Casimir bounds for Cu₁₅ as a triangulated polyhedron with 15 vertices

All 15 sites are Cu²⁺ (s = 1/2). H = Σ J Sᵢ·Sⱼ over 39 bonds (model values, cm⁻¹):
J = 60 on the path 1–2–…–15, 1–3, 1–9, 1–10, 2–4, 2–10, 3–7, 3–8, 3–9, 4–7, 4–10, 4–11, 5–7, 5–11, 6–11, 6–12, 7–12, 8–12, 8–14, 8–15, 9–13, 9–14, 10–13, 11–13, 12–15, 13–15
Bound E₀, the lowest of its 32,768 energies, by splitting H into solvable pieces.

Bounds are rounded outwards (lower ones down, upper ones up). Gaps, the slack and its shares come from the printed numbers.

If H is a sum of pieces, E₀ is at least the sum of their lowest eigenvalues. S(A) sums the spins on the sites A, so S(A)² = Σ s(s+1) + 2Σ Sᵢ·Sⱼ. Two such spins of sizes a and b, coupled to c (written a ⊗ b → c), have S(A)·S(B) = [c(c+1) − a(a+1) − b(b+1)]/2. Images are under the 12 symmetries generated by (1 2)(4 9)(5 14)(6 15)(7 8)(11 13), (1 6)(2 5)(3 7)(9 12)(10 11)(14 15) and (3 10)(7 11)(8 13).

Minimizing each bond, E₀ ≥ −39×60×(1/2)×(1/2 + 1) = −1755. That would need S₃·S(1,2,4,7,8,9) = −6×0.75 = −4.5, below its minimum −2.

A star is a site with some of its neighbours. A linear program shares the couplings among stars:
  30 S₃·S(1,2,4,7,8,9) ≥ −30×(1/2)×(3 + 1) = −60 [6 images]
  30 S₄·S(2,3,5,7,10,11) ≥ −30×(1/2)×(3 + 1) = −60; likewise S₉·S(1,3,8,10,13,14) and S₁₂·S(6,7,8,11,13,15)
  30 S₁·S(2,3,9,10) ≥ −30×(1/2)×(2 + 1) = −45 [6 images]
Pairs in several pieces get their full J: 2×30 = 60 on 1–2, 1–3, 1–9, 3–4, 3–7 (and pairs equivalent by symmetry). So E₀ ≥ −6×60 − 3×60 − 6×45 = −810. No weights do better: ⟨Sᵢ·Sⱼ⟩ = −0.75 on 1–2; −0.25 on 1–3, 1–9; −0.375 on 3–4, 3–7 (and images) obeys all such inequalities at this energy. But it makes S(1,2,3)² = 2.25 + 2×(−0.75 − 2×0.25) = −0.25, below its minimum 0.75.

Adding triangles:
  15 S(1,2,3)² ≥ 15×(1/2)×(3/2) = 11.25; likewise S(1,2,10)², S(5,6,7)², S(5,6,11)², S(8,14,15)² and S(13,14,15)²
  15 S(1,3,9)² ≥ 15×(1/2)×(3/2) = 11.25 [12 images]
  15 S(3,4,7)² ≥ 15×(1/2)×(3/2) = 11.25; likewise S(3,8,9)², S(4,10,11)², S(7,8,12)², S(9,10,13)² and S(11,12,13)²
  15 S(3,7,8)² ≥ 15×(1/2)×(3/2) = 11.25; likewise S(10,11,13)²
Pairs in several pieces get their full J: 2×30 = 60 on 1–2, 1–3, 1–9, 3–4, 3–7 (and pairs equivalent by symmetry). Subtract the squares' s(s+1) terms, 1170×0.75 = 877.5. So E₀ ≥ 6×11.25 + 12×11.25 + 6×11.25 + 2×11.25 − 877.5 = −585. Bicliques such as S(3,10)·S(1,2,4,9) gain nothing.

S(A)², S(B)² and S(A)·S(B) commute, so mixed pieces are solvable too, bonded or not:
  25.5 S₃·S(1,2,4,7,8,9) + 4.5 S(1,2,4,7,8,9)² is least at 1/2 ⊗ 1 → 1/2: 25.5×(−1) + 4.5×2 = −16.5 [6 images]
  −9 S(1,2,4)·S(8,9,13) + 2.75 S(1,2,4)² + 3.25 S(8,9,13)² is least at 3/2 ⊗ 3/2 → 3: −9×2.25 + 2.75×3.75 + 3.25×3.75 = 2.25 [6 images]
  15.5 S₁·S(2,3,9,10) + 2 S(2,3,9,10)² is least at 1/2 ⊗ 1 → 1/2: 15.5×(−1) + 2×2 = −11.5 [6 images]
  7.5 S(1,3,9)² ≥ 7.5×(1/2)×(3/2) = 5.625 [12 images]
  −18.5 S₁·S₄ ≥ −18.5×(1/2)×(1/2) = −4.625; likewise S₂·S₉, S₄·S₆, S₅·S₁₂, S₉·S₁₅ and S₁₂·S₁₄
  −21 S₃·S₁₀ ≥ −21×(1/2)×(1/2) = −5.25; likewise S₇·S₁₁ and S₈·S₁₃
Pairs in several pieces get their full J: 2×15.5 + 2×9 + 2×5.5 = 60 on 1–2; 25.5 + 15.5 + 15 + 4 = 60 on 1–3; 2×9 + 5.5 + 4 − 9 − 18.5 = 0 on 1–4; 9 − 9 = 0 on 1–7, 1–8; 15.5 + 2×15 + 2×9 + 5.5 − 9 = 60 on 1–9; 25.5 + 15 + 9 + 6.5 + 4 = 60 on 3–4; 2×25.5 + 9 = 60 on 3–7; 2×6.5 + 2×4 − 21 = 0 on 3–10; 2×9 − 2×9 = 0 on 3–12, 4–9 (and pairs equivalent by symmetry). Subtract the squares' s(s+1) terms, 588×0.75 = 441. So E₀ ≥ −6×16.5 + 6×2.25 − 6×11.5 + 12×5.625 − 6×4.625 − 3×5.25 − 441 = −571.5.

Any state's mean energy bounds E₀ from above. A collinear state with 2, 4, 6, 8, 9, 13 down frustrates 13 bonds and gives −26×15 + 13×15 = −195. In a coupled state Sᵢ acts as gᵢS(A) (projection theorem), with g = 1 at first. Joining A to B adds the energy K times the product S(A)·S(B), where K = Σ J gᵢgⱼ over the bonds between them:
  Align S(1,2) to 1: g = 1/2, inner bonds 60×0.25 = 15.
  Align S(3,10) to 1: g = 1/2.
  Align S(4,6) to 1: g = 1/2.
  Align S(7,11) to 1: g = 1/2.
  Align S(8,13) to 1: g = 1/2.
  Align S(9,15) to 1: g = 1/2.
  S(8,13) with S(9,15), 1 ⊗ 1 → 1: product (2 − 2 − 2)/2 = −1, K = 4×60×(1/2)×(1/2) = 60, energy −60; g scales by 1/2 and 1/2.
  S(8,9,13,15) with S₁₄, 1 ⊗ 1/2 → 1/2: product (0.75 − 2 − 0.75)/2 = −1, K = 4×60×(1/4) = 60, energy −60; g scales by (2 − 1)/0.75 = 4/3 and −1/3.
  S(4,6) with S(7,11), 1 ⊗ 1 → 1: product (2 − 2 − 2)/2 = −1, K = 4×60×(1/2)×(1/2) = 60, energy −60; g scales by 1/2 and 1/2.
  S(4,6,7,11) with S₅, 1 ⊗ 1/2 → 1/2: product (0.75 − 2 − 0.75)/2 = −1, K = 4×60×(1/4) = 60, energy −60; g scales by (2 − 1)/0.75 = 4/3 and −1/3.
  S(4,5,6,7,11) with S(8,9,13,14,15), 1/2 ⊗ 1/2 → 1: product (2 − 0.75 − 0.75)/2 = 0.25, K = 2×60×(1/3)×(1/3) = 40/3, energy 10/3; g scales by 1/2 and 1/2.
  S(4…9,11,13,14,15) with S₁₂, 1 ⊗ 1/2 → 1/2: product (0.75 − 2 − 0.75)/2 = −1, K = 6×60×(1/6) = 60, energy −60; g scales by (2 − 1)/0.75 = 4/3 and −1/3.
  S(1,2) with S(4…9,11…15), 1 ⊗ 1/2 → 3/2: product (3.75 − 2 − 0.75)/2 = 0.5, K = 2×60×(2/9)×(1/2) = 40/3, energy 20/3; g scales by (2 + 0.5)/3.75 = 2/3 and 1/3.
  S(1,2,4…9,11…15) with S(3,10), 3/2 ⊗ 1 → 1/2: product (0.75 − 3.75 − 2)/2 = −2.5, K = 4×60×(1/3)×(1/2) + 8×60×(2/27)×(1/2) = 520/9, energy −1300/9.
So E₀ ≤ 15 − 5×60 + 10/3 + 20/3 − 1300/9 = −3775/9, with S = 1/2.

method | certified E₀ | relative gap to −465.51
39 bonds | ≥ −1755.00 | 277%
+ 579 stars | ≥ −810.00 | 74%
+ 26 triangles | ≥ −585.00 | 26%
+ 69 bicliques | ≥ −585.00 | 26%
39 pieces as above | ≥ −571.50 | 23%
best mixed pieces found on pairs, ≤ 6 connected sites, stars or bicliques (0.2 s) | ≥ −543.91 | 17%
SDP, ⟨O†O⟩ ≥ 0 for O linear in the spins (16 moments, <0.1 s) | ≥ −877.51 | 89%
SDP, O quadratic (430 moments, 0.5 s) | ≥ −497.79 | 6.9%
collinear | ≤ −195.00 | 58%
coupled | ≤ −419.44 | 9.9%
matrix-product state (62 multiplets kept, S = 1/2, 2 s) | ≤ −465.51 | 0

Uncertified ⟨Sᵢ·Sⱼ⟩, averaged over images, in the matrix-product state (coupled state in brackets): −0.287 (−0.083) on 1–2, −0.190 (−0.306) on 1–3, −0.219 (−0.120) on 1–9, −0.188 (−0.170) on 3–4, −0.174 (−0.052) on 3–7. The last split's slack, −465.51 + 571.5 = 105.99, divides among its pieces by how far their means in that state (from unrounded correlations) exceed their minima:
piece | mean | minimum | share with images
−9 S(1,2,4)·S(8,9,13) + 2.75 S(1,2,4)² + 3.25 S(8,9,13)² | 7.06 | 2.25 | 27%
7.5 S(1,3,9)² | 7.9 | 5.625 | 26%
25.5 S₃·S(1,2,4,7,8,9) + 4.5 S(1,2,4,7,8,9)² | −12.1 | −16.5 | 25%
15.5 S₁·S(2,3,9,10) + 2 S(2,3,9,10)² | −9.16 | −11.5 | 13%
−18.5 S₁·S₄ | −3.4 | −4.625 | 7%
−21 S₃·S₁₀ | −4.60 | −5.25 | 2%